Casimir inequalities for the spin-(½, 3/2) Heisenberg chain

Each cell n ∈ ℤ has spins aₙ and bₙ of lengths ½ and 3/2 (ħ = 1), and

H = Σₙ [aₙ·bₙ + bₙ·aₙ₊₁].

Bound the ground-state energy per cell, e, in exact rationals by adding angular momenta.

Bounds and percentage ranges are rounded outwards (lower ends down, upper ends up), but a fraction's decimal after ≈ is rounded to the nearest. The gap and percentages come from the printed bounds.

Averaged over n, let x = ⟨aₙ·bₙ + bₙ·aₙ₊₁⟩/2, so that e = 2x. A block here is two groups of spins, with one coupling inside each and one between them. The pairs in a group of total length A add up to [A(A + 1) − Σs(s + 1)]/2, and groups of lengths A ≥ B have a scalar product in [−B(A + 1), AB]. A block's lowest level, averaged over its images under the lattice's symmetries, is a linear inequality on the means, and a linear program combines these.

Single bonds give x ≥ −5/4, so e ≥ −5/2 = −2.5.

Blocks of three spins:
- a₂·(b₁ + b₂) ≥ −½×(3 + 1), so x ≥ −1 (the last optimum had −5/4).
Then e = 2x ≥ −2. An optimal point is x = −1. Such blocks of four, five or six gain nothing in x alone.

All two-group blocks of up to six among seven consecutive spins (ordered a₁, b₁, a₂, …), with 9 unknowns, stay at −2.

From above, take products of blocks in which two groups at full length are coupled to their least total spin. The projection theorem gives the moments, and a bond between blocks has their product. Periods of 1, 2, 3 and 4 cells were searched.
- Single spins, repeated every cell: point a₁ up and b₁ down. Then x = −3/4, so e ≤ −3/2 = −1.5.
- Pairs, repeated every cell: couple b₁ with a₁ to total spin 1, pointing up, so that ⟨a₁·b₁⟩ = −5/4, ⟨bᶻ₁⟩ = 5/4 and ⟨aᶻ₁⟩ = −1/4. Then x = (−5/4 − 5/16)/2 = −25/32, so e ≤ −25/16 = −1.5625.
- Up to five spins, repeated every two cells: couple b₁ + b₂ (spin 3) with a₁ + a₂ (spin 1) to total spin 2, pointing up, so that, for example, ⟨a₁·b₁⟩ = −1, ⟨bᶻ₁⟩ = 4/3 and ⟨aᶻ₁⟩ = −1/3. Then x = (−3×1 − 4/9)/4 = −31/36, so e ≤ −31/18 ≈ −1.7222.

Numerically, locally translation-invariant density matrices on 8 spins certify e ≥ −1.96795 (1 s for the best cluster tried), and a matrix-product state of bond dimension 32 certifies e ≤ −1.96723 (0.5 s). The gap between the rational bounds −2 and −31/18 is 0.278, about 14% of |e| ≈ 1.96723. By the numerical bounds, the rational lower bound's own error is 11 to 12% of that gap.

The matrix-product state has x = −0.984 (uncertified).